Linear HeHHe⁴⁺ along a magnetic field of 1.2e9 T

Nuclei of charges 2, 1 and 2 are fixed on the z axis at −0.2, 0 and 0.2, at distances r₁, r₂ and r₃ from the electron. In atomic units the nonrelativistic electron has H = ½(p + A)² − 2500 − 2/r₁ − 1/r₂ − 2/r₃, with A = 2500(−y, x, 0), so B = 5000, and the lowest Landau level is at 0. In the 3D continuum, enclose E, the second level with L_z = −1.

Bounds, including those on constants and percentages, are rounded outwards (lower ones down, upper ones up), as are the least and greatest depths. Gaps and percentages come from the printed numbers.

The Landau level n costs 5000n. Let Vₙ(z) be the attraction's element between levels 0 and n. A unit charge at the origin has V₀ = 50·[(1 − 2ζ²)g + 2ζ]/2, with ζ = 50·|z| and g = √π exp(ζ²) erfc ζ. That peaks at ½√(2500π) ≤ 44.4, where (Vₙ/V₀)² = 1/8, 3/64 and 25/1024 for n = 1, 2, 3, and falls as 1/|z| − 0.0004/|z|³. On n ≥ 1, a computed matrix norm gives 1/r ≤ 0.73n√B, so the attraction uses at most 5·0.73/√5000 ≤ 0.052 of those levels' cost. Completing the square on them puts E between the second levels of the 1D wells V₀ (of all the nuclei) and
  W = V₀ + Y/0.948,  Y = Σ Vₙχₙ over all n ≥ 1.
Freezing z gives χₙ = Vₙ/(5000n), and Schur's test allows the smoothed χₙ = (5000n + ½p_z²)⁻¹Vₙ. The table's Y is summed from unrounded Vₙ.
z | axial attraction | V₀ | V₁ | V₂ | frozen Y | smoothed Y
0 | ∞ | 64.1 | 15.8 | 9.6 | 0.066 | 0.049
0.1 | 36.7 | 35.5 | 0.741 | 0.044 | 1.1e-4 | 1.2e-4
0.2 | ∞ | 98.6 | 31.4 | 19 | 0.26 | 0.19
0.2075 | 276 | 90.9 | 24.7 | 13 | 0.15 | 0.13
0.215 | 143 | 78.8 | 16.4 | 7.2 | 0.060 | 0.062
0.23 | 75.7 | 59.2 | 7.06 | 2.0 | 0.010 | 0.013
0.26 | 41.5 | 38.5 | 1.78 | 0.23 | 6.4e-4 | 8.1e-4
0.35 | 19.8 | 19.6 | 0.165 | 0.0047 | 5.5e-6 | 5.7e-6
0.8 | 6.58 | 6.58 | 0.00372 | 6.3e-6 | 2.8e-9 | 2.8e-9

The nodes of u″ = −q²u, q² = 2(depth + ε), count the levels below ε. Take ε = −38.5 with the frozen W's greatest depth in each step, and ε = −21.8 with V₀'s least. Start from u(0) = 0, by symmetry, and carry q and u′/u unrounded.
z | greatest | q | final u′/u | least | q | final u′/u
0 to 0.13 | 64.2 | 7.17 | 5.32 | 35 | 5.14 | 6.51
0.13 to 0.16 | 53.3 | 5.44 | 3.81 | 40.1 | 6.05 | 4.51
0.16 to 0.18 | 73 | 8.31 | 2.25 | 53.1 | 7.91 | 2.98
0.18 to 0.19 | 87.8 | 9.93 | 1.23 | 72.8 | 10.1 | 1.90
0.19 to 0.21 | 98.9 | 11.0 | −1.19 | 86.8 | 11.4 | −0.721
0.21 to 0.22 | 87.1 | 9.86 | −2.20 | 71.3 | 9.95 | −1.73
0.22 to 0.24 | 71.5 | 8.12 | −3.69 | 50.1 | 7.52 | −2.97
0.24 to 0.26 | 50.3 | 4.86 | −4.50 | 38.4 | 5.76 | −3.87
0.26 to 0.3 | 38.6 | 0.447 | −5.50 | 26.5 | 3.07 | −5.03
0.3 to 0.37 | 26.6 | 4.88i | −6.18 | 17.7 | 2.86i | −6.84
Beyond 0.37 the depths 17.9 and 0 add a node if u′/u < −6.42 and −6.60. With 0 and 1 nodes in z > 0, −38.5 ≤ E ≤ −21.8.

With fine steps, and χ₁ to χ_N smoothed and used in the trial f(z)(|0⟩ + Σχₙ|n⟩):
N | lower | upper | gap/binding | seconds
0 | −28.810 | −28.779 | 0.11% | 0.7
1 | −28.8065 | −28.7981 | 0.029% | 0.7
3 | −28.8060 | −28.8014 | 0.016% | 0.8
10 | −28.8059 | −28.8020 | 0.014% | 0.7
40 | −28.8059 | −28.8021 | 0.013% | 0.7
Relative gaps use the electron's binding energy at the best upper bound, 28.8021, or about 784 eV. The adiabatic approximation, which keeps V₀ alone, has its level between −28.7814 and −28.7792. So the fine steps account for a gap of at most 0.0077%, and that approximation misses between 0.071% and 0.093% of the binding.

The adiabatic state has ⟨V₀⟩ ≈ 46.5 and √⟨z²⟩ ≈ 0.263 (uncertified), and rms distance from the axis √(4/5000) ≈ 0.0283.

At spacing R the nuclei repel with 6/R:
R | E from | to | total from | to
0.05 | −14.083 | −14.080 | 105.917 | 105.920
0.1 | −20.820 | −20.816 | 39.180 | 39.184
0.15 | −26.252 | −26.247 | 13.748 | 13.753
0.2 | −28.806 | −28.802 | 1.194 | 1.198
0.3 | −29.710 | −29.706 | −9.710 | −9.706
0.4 | −29.033 | −29.028 | −14.033 | −14.028
0.8 | −26.701 | −26.696 | −19.201 | −19.196
These points don't bracket a minimum. A lone He⁺ with L_z = −1 has its lowest level between −24.152 and −24.149, below every total here.